Ising model on the maple-leaf lattice, with J₁, J₁′, J₁″, J₂ and h

The infinite maple-leaf lattice consists of the integer points (x, y) with x + 3y not divisible by 7, with metric R² = x² + xy + y². Each site has a spin σ = ±1, and H = Σ J σᵢσⱼ − Σ h σᵢ, counting each pair once, with couplings labelled by symmetry class.

class | R² | example | pairs per site
1 | 1 | (1,0) to (2,0) | 1
1′ | 1 | (1,0) to (0,1) | 1
1″ | 1 | (0,1) to (1,1) | 1/2
2 | 3 | (−1,0) to (0,1) | 1

Bound the ground-state energy per site, E₀, for (J₁, J₁′, J₁″, J₂, h) = (4, 1, −3, −1, 5), (3, −2, −1, −1, 4), (2, 1, 2, 1, 9), (3, 1, 1, 1, 1), (−4, 2, 3, 1, 4) and (−5, 3, −1, 1, 5).

With spatial averages M = ⟨σ⟩ and C = ⟨σᵢσⱼ⟩, the energy per site is E = J₁C₁ + J₁′C₁′ + (1/2)J₁″C₁″ + J₂C₂ − hM. An inequality that holds in every state of a small cluster can be averaged over all the cluster's symmetry images. That makes it a linear constraint on these moments in any configuration, periodic or not. Below, a, b, c, … are the values on a cluster's sites, in order, and brackets give the classes of their pairs. Each step adds a constraint that the last optimum violates, and minimizes E again. The steps were picked from a wider search, with the final certificate known.

For (4, 1, −3, −1, 5), E = −5M + 4C₁ + C₁′ − (3/2)C₁″ − C₂. Term by term, E ≥ −25/2 at the moments (M, C₁, C₁′, C₁″, C₂) = (1, −1, −1, 1, 1).
On the pair a (1,0), b (2,0) [in class 1], L₁ = ⟨(1−a)(1−b)⟩ = 1 − 2M + C₁ ≥ 0. It was −2 at the last optimum; now linear programming gives E ≥ −15/2 at (0, −1, −1, 1, 1).
On the equilateral triangle a (1,0), b (2,0), c (1,1) [all pairs in class 1], ⟨(a+b+c)²⟩ = 3 + 6C₁ ≥ 1, as the sum is odd, so L₂ = 1 + 3C₁ ≥ 0. It was −2; now E ≥ −13/2 at (1/3, −1/3, −1, 1, 1).
On (1,0), (0,1) [in class 1′], L₃ = ⟨(1−a)(1−b)⟩ = 1 − 2M + C₁′ ≥ 0. It was −2/3; now E ≥ −35/6 at (1/3, −1/3, −1/3, 1, 1).
The certificate is E + 35/6 = (3/2)L₁ + (5/6)L₂ + L₃ + (3/2)(1 − C₁″) + (1 − C₂), in which no term is negative. From above, a search of periodic cells suggests σ = −1 only where x − 4y ≡ 1, 3, 4, 6, 12, 16 mod 21 (18-site cell). Per cell 12 of 18, 12 of 18, 0 of 9 and 0 of 18 pairs are antiparallel, which matches the optimum, so E₀ = −35/6.
Relative to the ordering energy (a uniformly random configuration’s energy minus this one’s), 35/6, the gap went 114%, 29%, 11%, 0, and dropping one constraint reopens it to 34% (L₁), 29% (L₂) or 11% (L₃). For general couplings the multipliers are (h − 2J₁′)/2 on L₁, (2J₁ + 2J₁′ − h)/6 on L₂, J₁′ on L₃, −J₁″/2 on (1 − C₁″) and −J₂ on (1 − C₂). Varying J₁′ alone, the proof holds for 0 ≤ J₁′ ≤ 5/2.

For (3, −2, −1, −1, 4), E = −4M + 3C₁ − 2C₁′ − (1/2)C₁″ − C₂. With L₁ to L₃, E ≥ −35/6 at (1/3, −1/3, 1, 1, 1).
On (1,0), (0,1), (1,1) [ac in class 1; ab in 1′; bc in 1″], (a−b+c)² ≥ 1 gives L₄ = 1 + C₁ − C₁′ − C₁″ ≥ 0. It was −4/3; now E ≥ −31/6 at (1/3, −1/3, 1, −1/3, 1).
The certificate is E + 31/6 = 2L₁ + (1/6)L₂ + (1/2)L₄ + (3/2)(1 − C₁′) + (1 − C₂). Take σ = −1 only where x − 4y ≡ 1, 4, 5, 16, 17, 20 mod 21 (18-site cell). Per cell 12 of 18, 0 of 18, 6 of 9 and 0 of 18 pairs are antiparallel, which matches the optimum, so E₀ = −31/6.
Relative to the ordering energy, 31/6, the gap went 13%, 0, and dropping one constraint reopens it to 52% (L₁), 6.5% (L₂) or 13% (L₄). The simpler choice of σ = +1 everywhere has moments (1, 1, 1, 1, 1), so the certificate's nonzero term is L₂ = 4, and it lies (1/6)·4 = 2/3 above the lower bound.

For (2, 1, 2, 1, 9), E = −9M + 2C₁ + C₁′ + C₁″ + C₂. With L₁ to L₄, E ≥ −8 at (1, 1, 1, −1, −1).
On (−1,0), (0,1) [in class 2], L₅ = ⟨(1−a)(1−b)⟩ = 1 − 2M + C₂ ≥ 0. It was −2; now E ≥ −6 at (1, 1, 1, −1, 1).
On (0,1), (1,1) [in class 1″], L₆ = ⟨(1−a)(1−b)⟩ = 1 − 2M + C₁″ ≥ 0. It was −2; now E ≥ −14/3 at (1/3, −1/3, −1/3, −1/3, −1/3).
On a (1,0), b (2,0), c (0,1), d (1,1), e (2,1), f (0,2), add these lines, whose means follow the arrows:
  −(a + b + c + d + e + f) → −6M
  ab + ad + bd + cf → 4C₁
  ac + de + df → 3C₁′
  be + cd → 2C₁″
  ef → C₂
Over 2⁶ states the least sum is −4, so L₇ = 4 − 6M + 4C₁ + 3C₁′ + 2C₁″ + C₂ ≥ 0. It was −4/3; now E ≥ −32/7 at (3/7, −1/7, −1/7, −1/7, −1/7).
The certificate is E + 32/7 = (12/7)L₁ + (11/14)L₃ + (13/14)L₅ + (6/7)L₆ + (1/14)L₇. Take σ = −1 only at (2,−2), (4,−2), (−2,−1), (0,−1), (2,0), (−2,1), (0,1), (3,1), (−1,3), (2,3), (4,3), (0,4), with periods (7,0), (0,7) (42-site cell). Per cell 24 of 42, 24 of 42, 12 of 21 and 24 of 42 pairs are antiparallel, which matches the optimum, so E₀ = −32/7.
Relative to the ordering energy, 32/7, the gap went 75%, 31%, 2.1%, 0, and dropping one constraint reopens it to 24% (L₁), 31% (L₃), 31% (L₅), 31% (L₆) or 2.1% (L₇). For general couplings the multipliers are (3J₁ − 4J₁′ − 2J₁″ − 4J₂ + 2h)/7 on L₁, (8J₁′ + 3h − 6J₁ − 3J₁″ − 6J₂)/14 on L₃, (12J₂ + h − 2J₁ − 2J₁′ − J₁″)/14 on L₅, (5J₁″ + 2h − 4J₁ − 4J₁′ − 4J₂)/14 on L₆ and (2J₁ + 2J₁′ + J₁″ + 2J₂ − h)/14 on L₇. Varying h alone, the proof holds for 16/3 ≤ h ≤ 10. Above 10 the structure is beaten by σ = +1 everywhere, with moments (1, 1, 1, 1, 1).

For (3, 1, 1, 1, 1), E = −M + 3C₁ + C₁′ + (1/2)C₁″ + C₂. With L₁ to L₇, E ≥ −53/18 at (−5/9, −1/3, −1, −1, −1).
On (1,0), (−1,1), (0,1) [ac, bc in 1′; ab in 2], (a+b+c)² ≥ 1 gives L₈ = 1 + 2C₁′ + C₂ ≥ 0. It was −2; now E ≥ −22/9 at (−1/18, −1/3, 0, −1, −1).
On (1,−1), (−1,0), (0,1) [all pairs in class 2], (a+b+c)² ≥ 1 gives L₉ = 1 + 3C₂ ≥ 0. It was −2; now E ≥ −37/18 at (−1/9, −1/3, −1/3, −1, −1/3).
On the sites of L₄, (a+b+c)² ≥ 1 gives L₁₀ = 1 + C₁ + C₁′ + C₁″ ≥ 0. It was −2/3; now E ≥ −35/18 at (1/9, −1/3, −1/3, −1/3, −1/3).
The certificate is E + 35/18 = (13/18)L₂ + (1/6)L₇ + (1/6)L₈ + (2/9)L₉ + (1/6)L₁₀. Take σ = −1 only where x − 4y ≡ 1, 3, 9, 10, 11, 12, 18, 20 mod 21 (18-site cell). Per cell 12 of 18, 12 of 18, 6 of 9 and 12 of 18 pairs are antiparallel, which matches the optimum, so E₀ = −35/18.
Relative to the ordering energy, 35/18, the gap went 51%, 26%, 5.7%, 0, and dropping one constraint reopens it to 74% (L₂), 11% (L₇), 11% (L₈), 20% (L₉) or 5.7% (L₁₀). As C₁″ = −1/3 − (1/3)L₂ − (1/2)L₈ + (1/6)L₉ + L₁₀, any configuration within ε of E₀ has −1/3 − 3ε ≤ C₁″ ≤ −1/3 + 6ε.

For (−4, 2, 3, 1, 4), E = −4M − 4C₁ + 2C₁′ + (3/2)C₁″ + C₂. With L₁ to L₁₀, E ≥ −41/6 at (1/3, 1, −1/3, −1/3, −1/3).
On a (2,−1), b (1,0), c (2,0), d (3,0), e (0,1), f (2,1), add:
  −(a + b + e + f) → −4M
  −bc − 3df → −4C₁
  be → C₁′
  ab + cf → 2C₁″
  3ad → 3C₂
  ae + ef − 2af → 0, in a further class 3′, with R² = 4
Over 2⁶ states the least sum is −6, so L₁₁ = 6 − 4M − 4C₁ + C₁′ + 2C₁″ + 3C₂ ≥ 0. It was −4/3; now E ≥ −67/10 at (1/5, 1, −3/5, −3/5, 1/5).
The certificate is E + 67/10 = (1/2)L₃ + (13/10)L₆ + (7/10)L₈ + (1/10)L₁₁ + (18/5)(1 − C₁). Take σ = −1 only where 9x − y ≡ 1, 2, 4, 11, 17, 24, 26, 27, 29, 30, 33, 34, 39, 45, 50, 51, 54, 55 mod 56 (48-site cell). Per cell 0 of 48, 36 of 48, 18 of 24 and 20 of 48 pairs are antiparallel, and the moments are (1/4, 1, −1/2, −1/2, 1/6), so −67/10 ≤ E₀ ≤ −79/12. The gap, (7/10)·(1/6) = 7/60, comes from L₈ = 1/6. The search did not close it.
Relative to the ordering energy, 79/12, the gap went 3.8%, 1.8%, and dropping one constraint widens it to 14% (L₃), 7.4% (L₆), 8.9% (L₈) or 3.8% (L₁₁). The simpler choice of σ = −1 only where 2x − y ≡ 3, 5, 6 mod 7 (6-site cell) has moments (0, 1, −1, −1, 1), so the certificate's nonzero term is L₁₁ = 2, and it lies (1/10)·2 = 1/5 above the lower bound.

For (−5, 3, −1, 1, 5), E = −5M − 5C₁ + 3C₁′ − (1/2)C₁″ + C₂. With L₁ to L₁₁, E ≥ −17/2 at (1/3, 1, −1/3, 1, −1/3).
On the sites of L₄, (a+b−c)² ≥ 1 gives L₁₂ = 1 − C₁ + C₁′ − C₁″ ≥ 0. It was −4/3; now E ≥ −15/2 at (1/2, 1, 0, 0, 0).
The certificate is E + 15/2 = (7/4)L₃ + (1/4)L₅ + (1/4)L₁₁ + L₁₂ + 3(1 − C₁). Take σ = −1 only at (0,−1), (5,0), (0,1), (0,2), (2,2), (3,2), with periods (6,−2), (2,4) (24-site cell). Per cell 0 of 24, 12 of 24, 6 of 12 and 12 of 24 pairs are antiparallel, which matches the optimum, so E₀ = −15/2.
Relative to the ordering energy, 15/2, the gap went 13%, 0, and dropping one constraint reopens it to 4.4% (L₅), 4.4% (L₁₁) or 13% (L₁₂). Dropping just L₃ costs nothing. As C₁′ = (1/4)L₃ − (3/4)L₅ + (1/4)L₁₁ + (1/2)L₁₂ − (3/2)(1 − C₁), any configuration within ε of E₀ has −3ε ≤ C₁′ ≤ ε.

The searches whose results were kept took 0.3 s.